Does a sum of classical squares stay positive?

(a) On the line, with [x, p] = i, let H be the Weyl-ordered operator with the symbol h = (x² + p² − 2)² + 4(p² − 1)². Prove or refute the claim H ≥ 0, and enclose E₀, the infimum of ⟨H⟩.
(b) As in (a), with h = (2x² + p² − 2)² + 4(p² − 1)².
(c) As in (a), with h = (4x² + p² − 2)² + 4(p² − 1)².

Bounds are rounded outwards (lower ones down, upper ones up). Gaps and percentages come from the rounded numbers as printed.

(a) Expanded, h = x⁴ + 2x²p² + 5p⁴ − 4x² − 12p² + 8. Weyl ordering turns x²p² into px²p − 1/2. So H = 5p⁴ + 2px²p − 12p² + x⁴ − 4x² + 7.

H is real, so take ψ real. Products are reduced by parts: ∫fψψ′ = −½∫f′ψ², ∫fψ′ψ″ = −½∫f′ψ′² and ∫fψψ″ = ∫(½f″ψ² − fψ′²).

The squares
  5‖ψ″ − (1/5)x²ψ + (6/5)ψ‖² = ⟨5p⁴ + 2px²p − 12p² + (1/5)x⁴ − (12/5)x² + 26/5⟩
  (4/5)‖x²ψ − ψ‖² = ⟨(4/5)x⁴ − (8/5)x² + 4/5⟩
add up to ⟨H − 1⟩, so E₀ ≥ 1.

Mixing xψ′ into the squares does better:
  5‖ψ″ + (89/200)x²ψ + (227/200)xψ′ + (141/200)ψ‖² = ⟨5p⁴ + (15929/8000)px²p − (509/40)p² + (7921/8000)x⁴ − (35511/8000)x² + 11737/4000⟩
  (79/8000)‖x²ψ − (3/79)xψ′ − (149/79)ψ‖² = ⟨(9/632000)px²p + (79/8000)x⁴ − (289/8000)x² + 10877/316000⟩
  (7/790)‖xψ′ − (5/28)ψ‖² = ⟨(7/790)px²p + 33/17696⟩
  (29/40)‖ψ′ + (23/29)xψ‖² = ⟨(29/40)p² + (529/1160)x² − 23/40⟩
  (11/580)‖xψ‖² = ⟨(11/580)x²⟩
These add up to ⟨H − 5157/1120⟩, so E₀ ≥ 5157/1120 > 4.604.

The state e^(−3x²/8) has ⟨p⁴⟩ = 27/64, ⟨px²p⟩ = 3/4, ⟨p²⟩ = 3/8, ⟨x⁴⟩ = 4/3 and ⟨x²⟩ = 2/3, so E₀ ≤ 135/64 + 3/2 − 9/2 + 4/3 − 8/3 + 7 = 917/192 < 4.777.

The state (1 − x²/10)e^(−x²/4) has ⟨p⁴⟩ = 537/1328, ⟨px²p⟩ = 273/332, ⟨p²⟩ = 127/332, ⟨x⁴⟩ = 105/83 and ⟨x²⟩ = 55/83, so E₀ ≤ 2685/1328 + 273/166 − 381/83 + 105/83 − 220/83 + 7 = 6229/1328 < 4.691.

So 4.604 ≤ E₀ ≤ 4.691, a gap of 1.9% of |E₀|. Numerically (uncertified) E₀ ≈ 4.6547. On the same scale the lower bounds 1.000 and 4.604 miss it by 79% and 1.1%, and the upper bounds 4.777 and 4.691 by 2.6% and 0.78%. The claim holds here. It can fail: the symbol x²p² gives px²p − 1/2, whose infimum is −1/4.

(b) Expanded, h = 4x⁴ + 4x²p² + 5p⁴ − 8x² − 12p² + 8. So H = 5p⁴ + 4px²p − 12p² + 4x⁴ − 8x² + 6.

The squares
  5‖ψ″ − (2/5)x²ψ + (6/5)ψ‖² = ⟨5p⁴ + 4px²p − 12p² + (4/5)x⁴ − (24/5)x² + 16/5⟩
  (16/5)‖x²ψ − (1/2)ψ‖² = ⟨(16/5)x⁴ − (16/5)x² + 4/5⟩
add up to ⟨H − 2⟩, so E₀ ≥ 2.

Mixing xψ′ into the squares does better:
  5‖ψ″ + (447/500)x²ψ + (201/125)xψ′ + (451/500)ψ‖² = ⟨5p⁴ + (24927/6250)px²p − (853/50)p² + (199809/50000)x⁴ − (67497/5000)x² + 287797/50000⟩
  (191/50000)‖x²ψ + (112/191)xψ′ − (97/191)ψ‖² = ⟨(784/596875)px²p + (191/50000)x⁴ − (53/5000)x² + 20273/9550000⟩
  (99/9550)‖xψ′ − (1/11)ψ‖² = ⟨(99/9550)px²p + 54/52525⟩
  (253/50)‖ψ′ + (24/23)xψ‖² = ⟨(253/50)p² + (3168/575)x² − 132/25⟩
  (1/2300)‖xψ‖² = ⟨(1/2300)x²⟩
These add up to ⟨H − 6073/1100⟩, so E₀ ≥ 6073/1100 > 5.520.

The state e^(−x²/2) has ⟨p⁴⟩ = 3/4, ⟨px²p⟩ = 3/4, ⟨p²⟩ = 1/2, ⟨x⁴⟩ = 3/4 and ⟨x²⟩ = 1/2, so E₀ ≤ 15/4 + 3 − 6 + 3 − 4 + 6 = 23/4 = 5.75.

The state (1 − x²/8)e^(−3x²/8) has ⟨p⁴⟩ = 2115/2624, ⟨px²p⟩ = 131/164, ⟨p²⟩ = 175/328, ⟨x⁴⟩ = 236/369 and ⟨x²⟩ = 58/123, so E₀ ≤ 10575/2624 + 131/41 − 525/82 + 944/369 − 464/123 + 6 < 5.609.

So 5.520 ≤ E₀ ≤ 5.609, a gap of 1.6% of |E₀|. Numerically (uncertified) E₀ ≈ 5.5716. On the same scale the lower bounds 2.000 and 5.520 miss it by 64% and 0.93%, and the upper bounds 5.750 and 5.609 by 3.2% and 0.67%. The claim holds here.

(c) Expanded, h = 16x⁴ + 8x²p² + 5p⁴ − 16x² − 12p² + 8. So H = 5p⁴ + 8px²p − 12p² + 16x⁴ − 16x² + 4.

The squares
  5‖ψ″ − (4/5)x²ψ + (6/5)ψ‖² = ⟨5p⁴ + 8px²p − 12p² + (16/5)x⁴ − (48/5)x² − 4/5⟩
  (64/5)‖x²ψ − (1/4)ψ‖² = ⟨(64/5)x⁴ − (32/5)x² + 4/5⟩
add up to ⟨H − 4⟩, so E₀ ≥ 4.

Mixing xψ′ into the squares does better:
  5‖ψ″ + (134/75)x²ψ + (341/150)xψ′ + (61/50)ψ‖² = ⟨5p⁴ + (35881/4500)px²p − (707/30)p² + (17956/1125)x⁴ − (4891/125)x² + 8581/750⟩
  (44/1125)‖x²ψ + (7/11)xψ′ − (9/11)ψ‖² = ⟨(196/12375)px²p + (44/1125)x⁴ − (52/375)x² + 64/1375⟩
  (7/660)‖xψ′ + (13/7)ψ‖² = ⟨(7/660)px²p + 13/770⟩
  (347/30)‖ψ′ + (492/347)xψ‖² = ⟨(347/30)p² + (40344/1735)x² − 82/5⟩
  (71/5205)‖xψ‖² = ⟨(71/5205)x²⟩
These add up to ⟨H − 934/105⟩, so E₀ ≥ 934/105 > 8.895.

The state e^(−3x²/4) has ⟨p⁴⟩ = 27/16, ⟨px²p⟩ = 3/4, ⟨p²⟩ = 3/4, ⟨x⁴⟩ = 1/3 and ⟨x²⟩ = 1/3, so E₀ ≤ 135/16 + 6 − 9 + 16/3 − 16/3 + 4 = 151/16 < 9.438.

The state (1 − x²/6)e^(−x²/2) has ⟨p⁴⟩ = 235/164, ⟨px²p⟩ = 131/164, ⟨p²⟩ = 175/246, ⟨x⁴⟩ = 59/164 and ⟨x²⟩ = 29/82, so E₀ ≤ 1175/164 + 262/41 − 350/41 + 236/41 − 232/41 + 4 = 1495/164 < 9.116.

So 8.895 ≤ E₀ ≤ 9.116, a gap of 2.4% of |E₀|. Numerically (uncertified) E₀ ≈ 9.0581. On the same scale the lower bounds 4.000 and 8.895 miss it by 56% and 1.8%, and the upper bounds 9.438 and 9.116 by 4.2% and 0.64%. The claim holds here.